Raising a lower bound with T1 and T2 operators, a few at a time: one B=C bond and one empty orbital of the molecule B=C with its B–C bond stretched to 1.60 Å

The molecule CH₃B (SMILES B=C), with its B–C bond stretched from 1.38 to 1.60 Å. It lies in the yz plane. We keep 4 electrons in 5 localized RHF/6-31G* orbitals, and freeze the other 10. Filled in the mean field: 1 = σ(B–C), 2 = πx(B–C). Empty: 3 = py(B), 4 = πx*(B–C), 5 = σ*(B–C).

Let a_p and b_p remove an up and a down electron from orbital p, and E_pq = a_p†a_q + b_p†b_q. Then H = Σ h_pq E_pq + ½ Σ (pq|rs) (E_pq E_rs − δ_qr E_ps) is defined by these rounded integrals, with h_pq = h_qp and (pq|rs) = (qp|rs) = (rs|pq). Any others are set to zero. That can drop small repulsion integrals, apart from their mean field, which we add to h. With that and the rounding, this H is only a model of the active space. Energies are in millihartree.
h11 = −2151, h22 = −1533, h33 = −1309, h44 = −1333, h55 = −1268, h15 = 108, h24 = 105
(11|11) = 639, (11|22) = 448, (11|33) = 412, (11|44) = 439, (11|55) = 596, (22|22) = 404, (22|33) = 333, (22|44) = 400, (22|55) = 443, (33|33) = 485, (33|44) = 375, (33|55) = 413, (44|44) = 427, (44|55) = 452, (55|55) = 599
(12|12) = 58, (13|13) = 33, (14|14) = 23, (15|15) = 134, (23|23) = 10, (24|24) = 121, (25|25) = 26, (34|34) = 16, (35|35) = 35, (45|45) = 38
(11|15) = −39, (11|24) = −30, (22|15) = −34, (22|24) = −45, (33|15) = 73, (33|24) = 73, (44|15) = −11, (44|24) = −12, (55|15) = −49, (55|24) = −37
(12|45) = 42, (13|35) = 32, (14|25) = 24, (14|45) = 3, (15|24) = 96, (23|34) = 12

E₀ is the lowest energy of this finite-basis H for 4 electrons with total spin 0. ⟨H⟩ is linear in the moments γ_pq = ⟨E_pq⟩ and Γ(pq|rs) = ⟨E_pq E_rs⟩ − δ_qr γ_ps, the spin-free one- and two-electron reduced density matrices (RDMs). As H is real, we can take the state to be real, with γ_pq = γ_qp and Γ(pq|rs) = Γ(rs|pq) = Γ(qp|sr). Minimizing ⟨H⟩ over all values of the moments that meet a chosen set of necessary conditions is a semidefinite program, and gives a lower bound (the variational 2-RDM method, or bootstrap).

Our operators are the excitations E_pq, the triplet excitations M_pq = √6 b_p†a_q, the singlet pairs S_pq = b_q a_p + b_p a_q, the triplet pairs T_pq = √6 a_q a_p, the hole pairs S† and T†, and c_p = √2 a_p and c†. The square roots only clear fractions. Averaging a state over all directions of its spin leaves γ and Γ unchanged, so we always do so, for trial states too. Then γ and Γ determine the averages of our operators' products, through ⟨a_p†a_q⟩ = γ_pq/2, ⟨a_p†b_r†b_s a_q⟩ = [2Γ(pq|rs) + Γ(ps|rq)]/6 and ⟨a_p†a_r†a_s a_q⟩ = [Γ(pq|rs) − Γ(ps|rq)]/6, and the same with a and b exchanged.

The N-representability conditions that we impose are:
- Sum rules, two for the number of electrons and one for the total spin: Σ γ_pp = 4, Σ_r Γ(pq|rr) = 3γ_pq and Σ_r Γ(pr|rq) = 0.
- The square O†O has ⟨O†O⟩ ≥ 0 for every real combination O of the operators in a chosen basis, so that their moment matrix ⟨A†B⟩ is positive semidefinite. It has a block for each type of operator, and the constant 1 counts as type E. Complete blocks give the P (S, T), Q (S†, T†) and G (E, M) conditions.

For a cubic operator O, the three-body terms cancel in the anticommutator {O†, O} = O†O + OO†, which we take as its square. So ⟨{O†, O}⟩ ≥ 0 is one more condition on the same moments (Erdahl). Cubic operators in the basis get blocks of their own, with entries ⟨{A†, B}⟩. The blocks Ec and Ma hold the products E_pq c_r (spin 1/2) and M_pq a_r (spin 3/2), and if complete they give the T2 condition. Sc and Ta hold S_pq c_r (spin 1/2) and T_pq a_r (spin 3/2), and give T1. Not all are independent, as S_pq c_r + S_qr c_p + S_rp c_q = 0.

This H is small enough to diagonalize, so we do that first. To make a trial state, we take the main kets of the exact lowest state, and optimize and round their amplitudes. This trial state, which we don't normalize, gives an upper bound. In its kets, pq creates the singlet pair a_p†b_q† + a_q†b_p†, and pp creates a_p†b_p†.
ψ = 500|11 22⟩ − 112|11 44⟩ − 34|22 55⟩ + 17|12 45⟩ − 15|15 24⟩ − 13|22 33⟩ + 13|44 55⟩ + 12|11 24⟩ − 9|11 55⟩ − 7|22 44⟩ − 5|11 33⟩ − 3|15 22⟩ + 3|15 44⟩ + 2|24 33⟩ + 2|33 44⟩
Its energy is U ≈ −4705.343, and its correlation energy, counted from its first ket, is 56. The orbitals hold 1.98, 1.89, 0.00, 0.11 and 0.02 electrons. By the gap we mean U minus the lower bound, and by a gain or loss a rise or fall of the lower bound. We also use E₀ to judge our progress and decide when to stop.

We start with every linear and quadratic operator in the basis. The bound is then −4707.732.

At each step we look for single operators or small groups that would rule out the current minimizer, and shortlist them, mainly by cheap estimates that use ψ. We try each candidate by solving again, and keep the one that raises the bound most per operator. Those that we show or work through are picked afterwards: the winner, and a sample that favours large gains and violations. Choices are made before rounding, and ties or very near ties are broken arbitrarily. Gains, losses and computed bounds follow from the rounded gaps, so a very small gain or loss shows as zero. Moments, matrix entries, weights and other diagnostics are each rounded from unrounded values, so they can disagree in the last digits, or show as zero when small. Numbers are computed in floating point unless they are called proved. Proved bounds are rounded outwards, and the windows between them come from the printed numbers, as do percentages. By the minimizer we mean the optimal moments, taken near their analytic centre if they aren't unique.

The dual solution is a certificate: it writes ⟨H⟩ as the bound plus nonnegative terms, such as weighted squares. A term's slack is its value in ψ, so the slacks add up to the gap and show where the bound, or ψ, falls short. In a tight certificate, an operator's square can therefore have a large weight only if the operator nearly annihilates ψ. A certificate's split into squares isn't unique, so squares that we quote in different places can come from different splits. In tables, O combines the new operators, and perhaps some already in the basis, so that its square has a negative average at the minimizer.

Step 1. The gap is 2.389. We try 22 candidates, and show 8.
Slack in each block or other part of the certificate, leaving out any that rounds to zero: E 1.56, M 0.18, S 0.14, S† 0.13, T 0.38.
Terms with most slack, taking at most one from each block: the square of E15 + 0.99 E24 − 0.43 E55 + 1.49 + … with weight 139 has 0.5; the square of T15 + 0.57 T24 with weight 96 has 0.37; the square of S11† + 0.29 S22† + 0.08 S55† + 0.07 S44† + … with weight 59 has 0.14.
The off-diagonal moments that lower the minimizer's energy most, relative to ψ, are Γ(24|24) = −0.437 (−0.422 in ψ; coefficient 121 in ⟨H⟩, counting every term with this moment), Γ(15|15) = −0.150 (−0.138 in ψ; coefficient 134 in ⟨H⟩), Γ(15|24) = −0.186 (−0.180 in ψ; coefficient 192 in ⟨H⟩) and Γ(13|13) = −0.084 (−0.050 in ψ; coefficient 33 in ⟨H⟩).
add | O | ⟨{O†, O}⟩ | in ψ | gain
E14c2 | E14c2 | −0.0021 | 0.0035 | 0.017
E41c5 | E41c5 | −0.0059 | 0.0023 | 0.119
M11a4, M54a5 | M54a5 − 0.4 M11a4 | −0.0071 | 0.00036 | 0.222
M22a4, M54a5 | M54a5 + 0.6 M22a4 | −0.0093 | 0.0014 | 0.079
M41a4, M51a5 | M51a5 + 0.5 M41a4 | −0.0059 | 0.00087 | 0.187
M41a5 | M41a5 | −0.0048 | 0.0031 | 0.065
S11c5, S33c5 | S11c5 + 0.04 S33c5 | −0.011 | 0.0060 | 0.233
S12c5, S15c2 | S15c2 + 0.9 S12c5 | −0.0040 | 0.00040 | 0.066
We keep E41c5, which takes two electrons from σ(B–C) and σ*(B–C) and puts one into πx*(B–C).

Step 2. The gap is 2.270. We try 31 candidates, and show 9.
(a) The minimizer has Γ(11|55) = 0.009 (0.013 in ψ) and Γ(13|13) = −0.081 (−0.050 in ψ; coefficient 33 in ⟨H⟩). For A = S11c5 and B = S33c5,
⟨{A†, A}⟩ = 8 − 8γ11 − 4γ55 + 4Γ(11|11) + 4Γ(11|55) = 0.002
⟨{A†, B}⟩ = 4Γ(13|13) = −0.32, ⟨{B†, B}⟩ = 8 − 8γ33 − 4γ55 + 4Γ(33|33) + 4Γ(33|55) = 7.89
So O = A + 0.04B has ⟨{O†, O}⟩ = −0.011, against 0.0060 in ψ.
Adding S11c5 and S33c5 gains 0.199, though neither helps alone.
(b) The minimizer has Γ(11|44) = 0.215 (0.201 in ψ). For A = M41a5 and B = M11a2,
⟨{A†, A}⟩ = 3γ44 − 2Γ(11|44) + Γ(11|55) − Γ(14|41) − Γ(15|51) − 2Γ(44|55) − Γ(45|54) = −0.007
⟨{A†, B}⟩ = −Γ(12|54) − 2Γ(14|52) = 0.010, ⟨{B†, B}⟩ = 3γ11 − 3Γ(11|11) − Γ(11|22) − 2Γ(12|21) = 0.010
So O = A − 0.5B has ⟨{O†, O}⟩ = −0.015, against 0.0003 in ψ.
Adding M11a2 and M41a5 gains 0.292, and separately they gain 0.000 and 0.099.
(c) The minimizer has Γ(33|33) = 0.0038 (0.0015 in ψ) and Γ(23|32) = 0.0019 (−0.0013 in ψ; coefficient 10 in ⟨H⟩). For A = M32a3,
⟨{A†, A}⟩ = 3γ33 − Γ(22|33) − 2Γ(23|32) − 3Γ(33|33) = −0.0021
So O = A has ⟨{O†, O}⟩ = −0.0021, against 0 in ψ.
Adding M32a3 gains 0.013.
Gains from other candidates: E25c1 → 0.008; E51c4 → 0.017; E54c1 → 0.017; M41a4, M51a5 and M52a4 → 0.337; M41a5 → 0.099; S25c1 → 0.028.
We keep M11a2 and M41a5.

Step 3. The gap is 1.978. We try 38 candidates, and show 10.
The minimizer has γ44 = 0.115 (0.108 in ψ). For A = S25c4,
⟨{A†, A}⟩ = 4 − 2γ22 − 2γ44 − 2γ55 + Γ(22|44) + 2Γ(22|55) + 2Γ(25|52) + Γ(44|55) = −0.0011
So O = A has ⟨{O†, O}⟩ = −0.0011, against 0.0015 in ψ.
Adding S25c4 gains 0.005.
Other candidates:
add | O | ⟨{O†, O}⟩ | in ψ | gain
E21c5 | E41c5 + 0.1 E21c5 | −0.00028 | 0.0021 | 0.012
E32c5, E35c2, E52c3 | E52c3 + 0.5 E35c2 + 0.4 E32c5 | −0.0071 | 0.0035 | 0.218
E51c4 | E41c5 + 0.03 E51c4 | −0.00029 | 0.0019 | 0.016
M12a5, M51a2, M54a5 | M54a5 + 0.1 M12a5 − 0.02 M51a2 | −0.0049 | 0.0010 | 0.377
M42a4 | M11a2 + 0.8 M42a4 | −0.0069 | 0.00049 | 0.084
M52a5 | M11a2 − 0.5 M52a5 | −0.0034 | 0.00015 | 0.127
S11c5, S33c5 | S11c5 + 0.04 S33c5 | −0.0049 | 0.0060 | 0.053
S14c5 | S14c5 | −0.0022 | 0.0028 | 0.040
S25c1 | S25c1 | −0.00093 | 0.00031 | 0.003
We keep M52a5, which takes two electrons from πx(B–C) and σ*(B–C) and puts one into σ*(B–C).

Step 4. The gap is 1.851. We try 35 candidates, and show 12.
(a) The minimizer has Γ(55|55) = 0.0120 (0.0105 in ψ) and Γ(15|51) = 0.0063 (0.0045 in ψ; coefficient 134 in ⟨H⟩). For A = M54a5 and B = M11a4,
⟨{A†, A}⟩ = 3γ55 − Γ(44|55) − 2Γ(45|54) − 3Γ(55|55) = 0.0054
⟨{A†, B}⟩ = Γ(11|55) + 2Γ(15|51) = 0.0220, ⟨{B†, B}⟩ = 3γ11 − 3Γ(11|11) − Γ(11|44) − 2Γ(14|41) = 0.048
So O = A − 0.4B has ⟨{O†, O}⟩ = −0.0045, against 0.00036 in ψ.
Adding M11a4 and M54a5 gains 0.292, and separately they gain 0.009 and 0.018.
(b) The minimizer has Γ(11|55) = 0.009 (0.013 in ψ) and Γ(13|13) = −0.076 (−0.050 in ψ; coefficient 33 in ⟨H⟩). For A = S11c5 and B = S33c5,
⟨{A†, A}⟩ = 8 − 8γ11 − 4γ55 + 4Γ(11|11) + 4Γ(11|55) = 0.004
⟨{A†, B}⟩ = 4Γ(13|13) = −0.31, ⟨{B†, B}⟩ = 8 − 8γ33 − 4γ55 + 4Γ(33|33) + 4Γ(33|55) = 7.90
So O = A + 0.04B has ⟨{O†, O}⟩ = −0.0082, against 0.0060 in ψ.
Adding S11c5 and S33c5 gains 0.073, though neither helps alone.
Gains from other candidates: E25c1 → 0.028; E32c5, E35c2 and E52c3 → 0.197; M14a5 → 0.027; M21a5 → 0.048; M22a4, M33a4 and M54a5 → 0.303; M32a3 → 0.041; M42a4 → 0.041; M54a5 → 0.018; S14c5 → 0.004; S25c4 → 0.013.
We keep M11a4 and M54a5.

Step 5. The gap is 1.559. We try 35 candidates, and show 9.
Slack by part: E 1.01, M 0.07, S 0.21, S† 0.11, T 0.14, Ec 0.01, Ma 0.01.
Terms with most slack: the square of E24 + 0.74 E15 − 0.44 E55 + 1.17 + … with weight 150 has 0.56; the square of T24 + 0.98 T15 with weight 37 has 0.13.
(a) For A = M21a5 and B = M11a4,
⟨{A†, A}⟩ = 3γ22 − 2Γ(11|22) + Γ(11|55) − Γ(12|21) − Γ(15|51) − 2Γ(22|55) − Γ(25|52) = −0.0003
⟨{A†, B}⟩ = −2Γ(12|54) − Γ(14|52) = 0.0103, ⟨{B†, B}⟩ = 3γ11 − 3Γ(11|11) − Γ(11|44) − 2Γ(14|41) = 0.047
So O = A − 0.2B has ⟨{O†, O}⟩ = −0.0025, against 0.0041 in ψ.
Adding M21a5 gains 0.089.
(b) The minimizer has Γ(55|55) = 0.0116 (0.0105 in ψ) and Γ(15|42) = 0.055 (0.051 in ψ; coefficient 192 in ⟨H⟩). For A = M52a5, B = M51a4 and C = M14a5,
⟨{A†, A}⟩ = 3γ55 − Γ(22|55) − 2Γ(25|52) − 3Γ(55|55) = 0.0450
⟨{A†, B}⟩ = Γ(12|45) − Γ(15|42) = −0.1114, ⟨{B†, B}⟩ = 3γ55 + Γ(11|44) − 2Γ(11|55) − Γ(14|41) − Γ(15|51) − 2Γ(44|55) − Γ(45|54) = 0.330
⟨{A†, C}⟩ = −Γ(14|25) − 2Γ(15|24) = 0.379, ⟨{B†, C}⟩ = 3Γ(15|15) = −0.44, ⟨{C†, C}⟩ = 3γ11 − 2Γ(11|44) − 2Γ(11|55) − Γ(14|41) − Γ(15|51) + Γ(44|55) − Γ(45|54) = 5.60
So O = A + 0.3B − 0.05C has ⟨{O†, O}⟩ = −0.0028, against 0.0016 in ψ.
Adding M14a5 and M51a4 gains 0.268, and separately they gain 0.021 and 0.011.
(c) The minimizer has Γ(11|44) = 0.211 (0.201 in ψ). For A = M41a5, B = M52a5 and C = M14a5,
⟨{A†, A}⟩ = 3γ44 − 2Γ(11|44) + Γ(11|55) − Γ(14|41) − Γ(15|51) − 2Γ(44|55) − Γ(45|54) = 0.0024
⟨{A†, B}⟩ = −2Γ(12|54) − Γ(14|52) = 0.0103, ⟨{B†, B}⟩ = 3γ55 − Γ(22|55) − 2Γ(25|52) − 3Γ(55|55) = 0.0450
⟨{A†, C}⟩ = −3Γ(14|14) = 0.041, ⟨{B†, C}⟩ = −Γ(14|25) − 2Γ(15|24) = 0.379, ⟨{C†, C}⟩ = 3γ11 − 2Γ(11|44) − 2Γ(11|55) − Γ(14|41) − Γ(15|51) + Γ(44|55) − Γ(45|54) = 5.60
So O = A − 0.4B + 0.02C has ⟨{O†, O}⟩ = −0.00082, against 0.00094 in ψ.
Adding M14a5 gains 0.021.
Gains from other candidates: E12c2, E14c2 and E54c2 → 0.067; M12a5 and M51a2 → 0.176; M14a5, M32a3 and M51a4 → 0.350; M32a3 → 0.039; M52a4 → 0.001; S22c4 → 0.003.
We keep M14a5 and M51a4. To see why M52a5 and M14a5 go together, note that (M52a5)†|12 45⟩ = (M14a5)†|11 22⟩ and (M52a5)†|15 24⟩ = −(M14a5)†|11 22⟩. In ψ, |12 45⟩, |15 24⟩ and |11 22⟩ have amplitudes 17, −15 and 500, so they cancel in the adjoint of M52a5 − 0.064 M14a5. Its square averages to 0.022 in ψ, against 0.046 for M52a5 alone. The new certificate has M14a5 in the square of M11a2 + 0.66 M52a5 − 0.5 M41a5 − 0.4 M54a5 − 0.05 M14a5 + …, with weight 55, and its cross terms with M14a5 supply −4.7 of the coefficient −22 of Γ(15|44) in ⟨H⟩.

Step 6. The gap is 1.291. We try 37 candidates, and show 13.
(a) For A = M11a2, B = M32a3 and C = M52a5,
⟨{A†, A}⟩ = 3γ11 − 3Γ(11|11) − Γ(11|22) − 2Γ(12|21) = 0.0110
⟨{A†, B}⟩ = Γ(11|33) + 2Γ(13|31) = 0.0011, ⟨{B†, B}⟩ = 3γ33 − Γ(22|33) − 2Γ(23|32) − 3Γ(33|33) = 0.0016
⟨{A†, C}⟩ = Γ(11|55) + 2Γ(15|51) = 0.0230, ⟨{B†, C}⟩ = −Γ(33|55) − 2Γ(35|53) = −0.0016, ⟨{C†, C}⟩ = 3γ55 − Γ(22|55) − 2Γ(25|52) − 3Γ(55|55) = 0.0502
So O = A − 0.8B − 0.5C has ⟨{O†, O}⟩ = −0.0015, against 0.00015 in ψ.
Adding M32a3 gains 0.082.
(b) The minimizer has Γ(14|41) = −0.112 (−0.106 in ψ; coefficient 23 in ⟨H⟩) and Γ(44|44) = 0.102 (0.096 in ψ). For A = M11a2 and B = M42a4,
⟨{A†, A}⟩ = 3γ11 − 3Γ(11|11) − Γ(11|22) − 2Γ(12|21) = 0.0110
⟨{A†, B}⟩ = Γ(11|44) + 2Γ(14|41) = −0.0131, ⟨{B†, B}⟩ = 3γ44 − Γ(22|44) − 2Γ(24|42) − 3Γ(44|44) = 0.0114
So O = A + B has ⟨{O†, O}⟩ = −0.0038, against 0.00058 in ψ.
Adding M42a4 gains 0.082.
Gains from other candidates: E14c2 → 0.018; E14c5 → 0.003; E41c1 → 0.001; E52c4 → 0.031; E52c4 and E54c4 → 0.077; M11a5, M42a5 and M44a5 → 0.163; M21a5 → 0.034; M22a4 → 0.053; S14c2 and S22c1 → 0.077; S14c2 and S44c1 → 0.080; S25c4 → 0.020.
We keep M32a3, which takes two electrons from πx(B–C) and py(B) and puts one into py(B).

Step 7. The gap is 1.209. We try 22 candidates, and show 6.
The minimizer has Γ(11|44) = 0.210 (0.201 in ψ). For A = M11a4, B = M12a5, C = M51a2 and D = M14a5,
⟨{A†, A}⟩ = 3γ11 − 3Γ(11|11) − Γ(11|44) − 2Γ(14|41) = 0.0464
⟨{A†, B}⟩ = Γ(12|45) − Γ(15|42) = −0.1097, ⟨{B†, B}⟩ = 3γ11 − 2Γ(11|22) − 2Γ(11|55) − Γ(12|21) − Γ(15|51) + Γ(22|55) − Γ(25|52) = 0.328
⟨{A†, C}⟩ = −Γ(14|25) − 2Γ(15|24) = 0.381, ⟨{B†, C}⟩ = 3Γ(15|15) = −0.430, ⟨{C†, C}⟩ = 3γ55 + Γ(11|22) − 2Γ(11|55) − Γ(12|21) − Γ(15|51) − 2Γ(22|55) − Γ(25|52) = 5.60
⟨{A†, D}⟩ = 3Γ(11|15) + Γ(14|45) − Γ(15|44) = −0.051, ⟨{B†, D}⟩ = −2Γ(11|24) − Γ(12|41) + Γ(24|55) − Γ(25|54) = −0.12, ⟨{C†, D}⟩ = 0, ⟨{D†, D}⟩ = 3γ11 − 2Γ(11|44) − 2Γ(11|55) − Γ(14|41) − Γ(15|51) + Γ(44|55) − Γ(45|54) = 5.60
So O = A + 0.3B − 0.05C + 0.01D has ⟨{O†, O}⟩ = −0.0023, against 0.00073 in ψ.
Adding M12a5 and M51a2 gains 0.124, and separately they gain 0.018 and 0.027.
Other candidates:
add | O | ⟨{O†, O}⟩ | in ψ | gain
E12c4, E52c4, E54c4 | E52c4 + 0.4 E12c4 + 0.3 E54c4 | −0.0076 | 0.0037 | 0.083
E52c4 | E52c4 | −0.0018 | 0.0031 | 0.014
M21a2, M42a5, M44a5 | M21a2 + 0.9 M44a5 − 0.3 M42a5 | −0.012 | 0.0057 | 0.072
M21a5 | M41a5 + 0.7 M21a5 − 0.5 M11a2 | −0.0024 | 0.0022 | 0.043
S44c2 | S44c2 | −0.0014 | 0.0046 | 0.007
We keep M12a5 and M51a2. Note that M11a4|12 45⟩ = M51a2|11 22⟩ and M11a4|15 24⟩ = −M51a2|11 22⟩. In ψ, |12 45⟩, |15 24⟩ and |11 22⟩ have amplitudes 17, −15 and 500, so they cancel in M11a4 − 0.064 M51a2. Its square averages to 0.022 in ψ, against 0.046 for M11a4 alone. The new certificate has M51a2 in the square of M11a4 + 0.63 M52a5 + 0.33 M12a5 − 0.06 M51a2 + …, with weight 65.

Step 8. The gap is 1.085. We try 22 candidates, and show 10.
Slack by part: E 0.61, M 0.02, S 0.25, S† 0.10, T 0.07, Ma 0.04.
(a) The minimizer has Γ(11|24) = 0.0729 (0.0696 in ψ; coefficient −60 in ⟨H⟩) and Γ(11|44) = 0.207 (0.201 in ψ). For A = M21a5, B = M41a5 and C = M11a2,
⟨{A†, A}⟩ = 3γ22 − 2Γ(11|22) + Γ(11|55) − Γ(12|21) − Γ(15|51) − 2Γ(22|55) − Γ(25|52) = 0.0011
⟨{A†, B}⟩ = 3γ24 − 2Γ(11|24) − Γ(12|41) − 2Γ(24|55) − Γ(25|54) = −0.0021, ⟨{B†, B}⟩ = 3γ44 − 2Γ(11|44) + Γ(11|55) − Γ(14|41) − Γ(15|51) − 2Γ(44|55) − Γ(45|54) = 0.0023
⟨{A†, C}⟩ = −3Γ(12|52) = 0.0022, ⟨{B†, C}⟩ = −Γ(12|54) − 2Γ(14|52) = 0.0050, ⟨{C†, C}⟩ = 3γ11 − 3Γ(11|11) − Γ(11|22) − 2Γ(12|21) = 0.012
So O = A + B − 0.5C has ⟨{O†, O}⟩ = −0.0050, against 0.0051 in ψ.
Adding M21a5 gains 0.081.
(b) The minimizer has Γ(44|44) = 0.100 (0.096 in ψ) and Γ(14|41) = −0.1098 (−0.1064 in ψ; coefficient 23 in ⟨H⟩). For A = M44a5, B = M11a5 and C = M42a5,
⟨{A†, A}⟩ = 3γ44 − 3Γ(44|44) − Γ(44|55) − 2Γ(45|54) = 0.0099
⟨{A†, B}⟩ = −Γ(11|44) − 2Γ(14|41) = 0.0128, ⟨{B†, B}⟩ = 3γ11 − 3Γ(11|11) − Γ(11|55) − 2Γ(15|51) = 0.014
⟨{A†, C}⟩ = −3Γ(24|44) + Γ(24|55) − Γ(25|54) = 0.043, ⟨{B†, C}⟩ = −Γ(11|24) − 2Γ(12|41) = 0.003, ⟨{C†, C}⟩ = 3γ44 − 2Γ(22|44) + Γ(22|55) − Γ(24|42) − Γ(25|52) − 2Γ(44|55) − Γ(45|54) = 0.33
So O = A − 0.7B − 0.1C has ⟨{O†, O}⟩ = −0.0060, against 0.00073 in ψ.
Adding M11a5, M42a5 and M44a5 gains 0.117, though none of them helps alone.
Gains from other candidates: E14c2 → 0.001; E25c1 → 0.003; E52c4 → 0.031; E52c4 and E54c4 → 0.071; M22a4 → 0.036; M52a4 → 0.016; S14c2 and S22c1 → 0.031; S14c2 and S44c1 → 0.032.
We keep M21a5, which takes two electrons from σ(B–C) and σ*(B–C) and puts one into πx(B–C). Since M21a5 takes an electron from the nearly empty σ*(B–C), and its adjoint puts an electron into the nearly full σ(B–C), both nearly annihilate ψ, and its square averages to only 0.0068 there. The new certificate has M21a5 in the square of M41a5 − 0.79 M52a5 + 0.57 M11a2 + 0.42 M21a5 + …, with weight 50, and its cross terms with M21a5 supply 127 of the coefficient 210 of γ24 in ⟨H⟩.

Step 9. The gap is 1.004. We try 22 candidates, and show 7.
(a) The minimizer has Γ(25|52) = −0.0221 (−0.0202 in ψ; coefficient 26 in ⟨H⟩). For A = M22a4 and B = M54a5,
⟨{A†, A}⟩ = 3γ22 − 3Γ(22|22) − Γ(22|44) − 2Γ(24|42) = 0.0097
⟨{A†, B}⟩ = Γ(22|55) + 2Γ(25|52) = −0.0136, ⟨{B†, B}⟩ = 3γ55 − Γ(44|55) − 2Γ(45|54) − 3Γ(55|55) = 0.0121
So O = A + 0.9B has ⟨{O†, O}⟩ = −0.0050, against 0.00088 in ψ.
Adding M22a4 gains 0.129.
(b) The minimizer has Γ(14|41) = −0.110 (−0.106 in ψ; coefficient 23 in ⟨H⟩) and γ44 = 0.1114 (0.1081 in ψ). For A = S14c2 and B = S22c1,
⟨{A†, A}⟩ = 4 − 2γ11 − 2γ22 − 2γ44 + Γ(11|22) + 2Γ(11|44) + 2Γ(14|41) + Γ(22|44) = −0.0021
⟨{A†, B}⟩ = 2γ24 − 2Γ(11|24) − 2Γ(12|41) − 2Γ(22|24) = −0.10, ⟨{B†, B}⟩ = 8 − 4γ11 − 8γ22 + 4Γ(11|22) + 4Γ(22|22) = 7.47
So O = A + 0.01B has ⟨{O†, O}⟩ = −0.0034, against 0.00012 in ψ.
Adding S14c2 and S22c1 gains 0.060, and separately they gain 0.023 and 0.000.
Gains from other candidates: E52c4 → 0.020; M21a2 and M52a4 → 0.027; M33a4 → 0.129; S14c2 and S44c1 → 0.060; S25c4 → 0.001.
We keep M22a4, which takes two electrons from πx(B–C) and πx*(B–C) and puts one into πx(B–C). The new certificate has M22a4 in the square of M11a2 − 0.94 M52a5 + 0.91 M54a5 + 0.9 M22a4 − 0.17 M12a5 + …, with weight 31, and its cross terms with M22a4 supply 19 of the coefficient 84 of Γ(12|45) in ⟨H⟩.

Step 10. The gap is 0.875. We try 22 candidates, and show 8.
Terms with most slack: the square of E24 + 0.98 E15 − 0.34 E22 + 1.12 + … with weight 145 has 0.50; the square of S11† + 0.15 S22† + 0.07 S55† + 0.05 S44† + … with weight 153 has 0.10.
add | O | ⟨{O†, O}⟩ | in ψ | gain
E12c4, E52c4, E54c4 | E52c4 + 0.3 E12c4 + 0.3 E54c4 | −0.0031 | 0.0032 | 0.021
M11a5, M42a5, M44a5 | M44a5 − 0.7 M11a5 − 0.1 M42a5 | −0.0063 | 0.00073 | 0.153
M21a2, M42a5, M44a5 | M21a2 + 0.8 M44a5 − 0.3 M42a5 | −0.0075 | 0.0053 | 0.078
M21a2, M44a5, M52a4 | M52a4 + 0.5 M21a2 + 0.2 M44a5 | −0.0025 | 0.00045 | 0.014
S14c2 | S14c2 | −0.00045 | 0.0012 | 0.002
S14c2, S22c1 | S14c2 + 0.01 S22c1 | −0.0016 | 0.00012 | 0.021
S14c2, S44c1 | S14c2 − 0.06 S44c1 | −0.0021 | 0.00032 | 0.025
S22c5, S24c5, S25c4 | S25c4 − 0.2 S24c5 + 0.1 S22c5 | −0.0029 | 0.0018 | 0.050
We keep M11a5, M42a5 and M44a5. The new certificate has M42a5 in the square of M44a5 − 0.83 M11a5 − 0.11 M42a5, with weight 35.

Step 11. The gap is 0.722. We try 18 candidates, and show 5.
Gains from some candidates: M21a2 → 0.024; M21a4 → 0.007; M41a4 → 0.029; M51a5 → 0.027; S12c4, S22c5 and S25c4 → 0.003.
A larger group can help where its members can't. So when progress is slow, we may also add many of a block's operators at once, and repeatedly drop those that the certificate needs least. Of the groups along the way that are small enough for one step (never over 14) and keep over 15% of the gain that the pruning starts with, we take the one that gains most per operator. Blocks that are hardly violated or lack fewer than four operators are left out. A dash means that the operators added gain too little to be worth pruning, or that pruning left no such group. In block Ec the pruning starts from only 64 of the missing operators.
block | lowest eigenvalue if complete | missing operators | gain from all | group left by pruning | its gain | per operator
Ec | −0.0054 | 124 | 0.649 | E12c2, E15c5, E21c2, E22c1, E24c5, E25c4, E33c1, E41c2, E41c4, E44c1, E52c4, E54c2, E54c4, E55c1 | 0.057 | 0.0041
Ma | −0.0060 | 35 | 0.222 | M13a5, M21a2, M21a4, M23a4, M24a5, M31a5, M32a4, M42a3, M51a5 | 0.129 | 0.014
Sc | −0.0063 | 50 | 0.197 | S11c5, S22c1, S24c1, S33c5 | 0.076 | 0.019
We keep M41a4, which takes two electrons from σ(B–C) and πx*(B–C) and puts one into πx*(B–C).

Step 12. The gap is 0.693. We try 24 candidates, and show 5.
Gains from some candidates: M12a4 → 0.004; M13a4, M31a4, M32a5 and M52a3 → 0.013; M13a5, M23a4, M31a5 and M42a3 → 0.026; S11c5, S22c1, S24c1 and S33c5 → 0.061; S11c5, S24c1 and S33c5 → 0.040.
We again add many operators at once and prune them. In block Ec the pruning starts from only 64 of the missing operators.
block | lowest eigenvalue if complete | missing operators | gain from all | group left by pruning | its gain | per operator
Ec | −0.0049 | 124 | 0.620 | E11c1, E13c3, E22c1, E22c5, E24c1, E25c2, E33c1, E42c1, E44c1, E44c5, E45c2, E51c1, E54c2, E55c1 | 0.071 | 0.0051
Ma | −0.0036 | 34 | 0.193 | M13a5, M21a2, M23a4, M31a5, M32a4, M41a2, M42a3, M51a5 | 0.120 | 0.015
Sc | −0.0042 | 50 | 0.189 | S11c5, S22c1, S22c5, S24c1, S33c5 | 0.078 | 0.016
We keep S11c5, S22c1, S22c5, S24c1 and S33c5.

Step 13. The gap is 0.615. We try 22 candidates, and show 5.
Slack by part: E 0.30, M 0.04, S 0.15, S† 0.03, T 0.02, Ma 0.05, Sc 0.03.
Terms with most slack: the square of E15 + 0.51 E24 − 0.28 E55 + 1.07 + … with weight 265 has 0.29; the square of S55 − 0.52 S44 − 0.1 S22 + 0.06 S11 + … with weight 72 has 0.07.
Gains from some candidates: M21a2, M21a4, M41a2 and M51a5 → 0.084; M51a5 → 0.007; S25c4 and S44c5 → 0.018; S44c1 → 0.005; S44c1, S44c5 and S45c2 → 0.053.
We again add many operators at once and prune them. In block Ec the pruning starts from only 64 of the missing operators.
block | lowest eigenvalue if complete | missing operators | gain from all | group left by pruning | its gain | per operator
Ec | −0.0051 | 124 | 0.542 | E11c2, E14c5, E15c4, E21c1, E22c4, E24c4, E33c4, E42c4, E44c2, E54c1 | 0.096 | 0.010
Ma | −0.0046 | 34 | 0.119 | M41a2, M51a5 | 0.043 | 0.022
Sc | −0.0038 | 45 | 0.111 | S33c1, S44c5 | 0.026 | 0.013
We keep M41a2 and M51a5.

Step 14. The gap is 0.572. We try 22 candidates, and show 8.
(a) The minimizer has Γ(11|24) = 0.077 (0.070 in ψ; coefficient −60 in ⟨H⟩) and Γ(45|54) = 0.0057 (0.0051 in ψ; coefficient 38 in ⟨H⟩). For A = M51a5, B = M41a4, C = M21a4 and D = M41a2,
⟨{A†, A}⟩ = 3γ55 − Γ(11|55) − 2Γ(15|51) − 3Γ(55|55) = 0.01337
⟨{A†, B}⟩ = −Γ(44|55) − 2Γ(45|54) = −0.02527, ⟨{B†, B}⟩ = 3γ44 − Γ(11|44) − 2Γ(14|41) − 3Γ(44|44) = 0.05156
⟨{A†, C}⟩ = −Γ(24|55) − 2Γ(25|54) = −0.00225, ⟨{B†, C}⟩ = 3γ24 − 2Γ(11|24) − Γ(12|41) − 3Γ(24|44) = 0.0326, ⟨{C†, C}⟩ = 3γ22 − 2Γ(11|22) + Γ(11|44) − Γ(12|21) − Γ(14|41) − 2Γ(22|44) − Γ(24|42) = 0.314
⟨{A†, D}⟩ = −Γ(24|55) − 2Γ(25|54) = −0.0023, ⟨{B†, D}⟩ = Γ(11|24) − Γ(12|41) − 3Γ(24|44) = 0.1500, ⟨{C†, D}⟩ = −3Γ(24|24) = 1.270, ⟨{D†, D}⟩ = 3γ44 + Γ(11|22) − 2Γ(11|44) − Γ(12|21) − Γ(14|41) − 2Γ(22|44) − Γ(24|42) = 5.60
So O = A + 0.53B + 0.1C − 0.035D has ⟨{O†, O}⟩ = −0.00022, against 0.00020 in ψ.
Adding M21a4 gains 0.026.
(b) The minimizer has Γ(25|52) = −0.0214 (−0.0202 in ψ; coefficient 26 in ⟨H⟩). For A = M21a2, B = M51a5 and C = M41a2,
⟨{A†, A}⟩ = 3γ22 − Γ(11|22) − 2Γ(12|21) − 3Γ(22|22) = 0.0137
⟨{A†, B}⟩ = −Γ(22|55) − 2Γ(25|52) = 0.01224, ⟨{B†, B}⟩ = 3γ55 − Γ(11|55) − 2Γ(15|51) − 3Γ(55|55) = 0.0134
⟨{A†, C}⟩ = 3γ24 − 2Γ(11|24) − Γ(12|41) − 3Γ(22|24) = −0.149, ⟨{B†, C}⟩ = −Γ(24|55) − 2Γ(25|54) = −0.002, ⟨{C†, C}⟩ = 3γ44 + Γ(11|22) − 2Γ(11|44) − Γ(12|21) − Γ(14|41) − 2Γ(22|44) − Γ(24|42) = 5.60
So O = A − 0.9B + 0.03C has ⟨{O†, O}⟩ = −0.0013, against 0.00031 in ψ.
Adding M21a2 gains 0.016.
Gains from other candidates: M21a2 and M21a4 → 0.041; M21a2, M21a4 and M22a5 → 0.041; M21a2, M21a4 and M24a5 → 0.055; S12c4 → 0.001; S33c1 → 0.013; S44c1 and S45c2 → 0.011.
We keep M21a4, which takes two electrons from σ(B–C) and πx*(B–C) and puts one into πx(B–C). The new certificate has M21a4 in the square of M51a5 + 0.56 M41a4 − 0.17 M11a5 + 0.17 M21a4 + …, with weight 59, and its cross terms with M21a4 supply −22 of the coefficient −60 of Γ(11|24) in ⟨H⟩.

Step 15. The gap is 0.546. We try 17 candidates, and show 8.
add | O | ⟨{O†, O}⟩ | in ψ | gain
M21a2 | M21a2 − 0.9 M51a5 + 0.03 M41a2 | −0.00086 | 0.00031 | 0.015
M22a5, M24a5 | M41a4 + M42a5 + 0.8 M22a5 + 0.7 M21a4 − 0.14 M24a5 − 0.13 M41a2 | −0.0028 | 0.0014 | 0.033
M24a5 | M51a5 + 0.6 M44a5 − 0.56 M42a5 − 0.5 M11a5 + 0.08 M24a5 | −0.0010 | 0.00015 | 0.009
M31a3 | M51a5 + 0.5 M41a4 + 0.4 M31a3 − 0.013 M41a2 | −0.00024 | 0.000078 | 0.015
M33a5 | M44a5 − 0.8 M11a5 + 0.6 M33a5 − 0.2 M41a4 − 0.2 M42a5 | −0.00069 | 0.00057 | 0.015
S24c5, S44c1, S44c5 | S24c1 + 0.9 S24c5 − 0.73 S22c5 − 0.54 S44c1 − 0.1 S22c1 − 0.09 S44c5 | −0.0017 | 0.0021 | 0.013
S33c1 | S11c5 − 0.3 S24c1 − 0.06 S33c1 + 0.03 S33c5 + 0.007 S22c1 | −0.00019 | 0.00059 | 0.013
S44c5 | S11c5 − 0.76 S24c1 + 0.27 S22c5 + 0.038 S44c5 + 0.033 S33c5 + 0.02 S22c1 | −0.00021 | 0.00073 | 0.002
We keep M22a5 and M24a5. Note that (M42a5)†|11 44⟩ = −(M24a5)†|11 22⟩. These kets have amplitudes −112 and 500 in ψ, so they cancel in the adjoint of M42a5 − 0.22 M24a5. Its square averages to 0.022 in ψ, against 0.31 for M42a5 alone. The new certificate has M24a5 in the square of M41a4 + 0.82 M11a5 + 0.78 M42a5 − 0.1 M24a5 + …, with weight 14.

Step 16. The gap is 0.513. We try 17 candidates, and show 6.
add | O | ⟨{O†, O}⟩ | in ψ | gain
M12a4 | M12a4 − 0.8 M11a5 + 0.63 M21a4 − 0.105 M41a2 + 0.1 M44a5 | −0.00011 | 0.00031 | 0.002
S24c5 | S11c5 − 0.34 S24c1 + 0.1 S24c5 + 0.03 S33c5 + 0.013 S22c1 | −0.000091 | 0.00068 | 0.002
S25c4 | S11c5 − 0.4 S24c1 − 0.4 S25c4 + 0.03 S33c5 + 0.01 S22c1 | −0.00033 | 0.00052 | 0.004
S25c4, S33c1 | S11c5 − 0.4 S24c1 − 0.4 S25c4 − 0.05 S33c1 + 0.03 S33c5 + 0.01 S22c1 | −0.00058 | 0.00041 | 0.013
S25c4, S33c1, S55c1 | S11c5 − 0.9 S25c4 + 0.3 S55c1 − 0.13 S22c5 − 0.1 S33c1 + 0.03 S33c5 | −0.00052 | 0.0013 | 0.018
S33c1 | S11c5 − 0.3 S24c1 − 0.05 S33c1 + 0.03 S33c5 + 0.007 S22c1 | −0.00020 | 0.00056 | 0.008
We keep S33c1, which takes three electrons from σ(B–C) and py(B). Since S33c1 takes an electron from the nearly empty py(B), and its adjoint puts an electron into the nearly full σ(B–C), both nearly annihilate ψ, and its square averages to only 0.088 there. The new certificate has S33c1 in the square of S11c5 − 0.37 S24c1 − 0.04 S33c1 + 0.03 S33c5 + …, with weight 45, and its cross terms with S33c1 supply 15 of the coefficient 64 of Γ(13|53) in ⟨H⟩.

Steps 17 and 18, showing only what we keep:
step | gap | add | O | ⟨{O†, O}⟩ | in ψ | gain
17 | 0.505 | S25c4 | S11c5 − 0.5 S25c4 − 0.4 S24c1 − 0.04 S33c1 + 0.03 S33c5 + 0.01 S22c1 | −0.00042 | 0.00042 | 0.005
18 | 0.500 | M12a4 | M12a4 + M51a5 + 0.62 M21a4 − 0.6 M11a5 + 0.5 M41a4 − 0.12 M41a2 | −0.00069 | 0.00016 | 0.008

At steps 15, 16 and 17 we also tried adding many operators at once and pruning them, but got no better small group. With 30 operators added, the bound is −4705.835 and the gap is 0.492. We stop here, after trying two more steps and undoing them, because they gain little per operator. The first one's best candidate, S55c1, would gain only 0.005. Adding many operators at once and pruning them gives no better small group.

Gains from completing one block: Ec → 0.419; Ma → 0.003; Sc → 0.015; Ta → 0.000.
Completing every cubic block would leave a gap of 0.071.

To see which of the first 17 choices still matter, we take each out of the final basis in turn:
operators | gain when added | loss if removed now
E41c5 | 0.119 | 0.000
M11a2, M41a5 | 0.292 | 0.071
M52a5 | 0.127 | 0.057
M11a4, M54a5 | 0.292 | 0.065
M14a5, M51a4 | 0.268 | 0.035
M32a3 | 0.082 | 0.013
M12a5, M51a2 | 0.124 | 0.117
M21a5 | 0.081 | 0.024
M22a4 | 0.129 | 0.022
M11a5, M42a5, M44a5 | 0.153 | 0.140
M41a4 | 0.029 | 0.072
S11c5, S22c1, S22c5, S24c1, S33c5 | 0.078 | 0.129
M41a2, M51a5 | 0.043 | 0.088
M21a4 | 0.026 | 0.047
M22a5, M24a5 | 0.033 | 0.040
S33c1 | 0.008 | 0.010
S25c4 | 0.005 | 0.011

The sum-of-squares certificate for the conditions that we chose, rounded to rational numbers and verified in exact arithmetic, proves E₀ ≥ −4705.836. These are some of its main squares:
weight | operator | slack
428 | E15 + 0.28 E24 − 0.19 E55 + 0.65 + … | 0.232
88 | M52a5 + 0.61 M11a4 − 0.6 M11a2 + 0.44 M32a3 + … | 0.007
65 | M11a5 + 0.39 M22a5 − 0.36 M44a5 + 0.32 M41a4 + … | 0.006
63 | M51a5 + 0.66 M41a4 + 0.31 M21a4 + 0.22 M12a4 + … | 0.005
43 | S11c5 − 0.36 S24c1 − 0.32 S25c4 − 0.04 S33c1 + … | 0.015
31 | M41a5 + 0.6 M21a5 + 0.58 M32a3 − 0.45 M22a4 + … | 0.023

With the trial state, we have proved −4705.836 ≤ E₀ ≤ −4705.342, a window of 0.494, or 0.88% of ψ's correlation energy. Our earlier diagonalization gave E₀ ≈ −4705.371, so the lower bound is off by 0.465 and the upper by 0.029.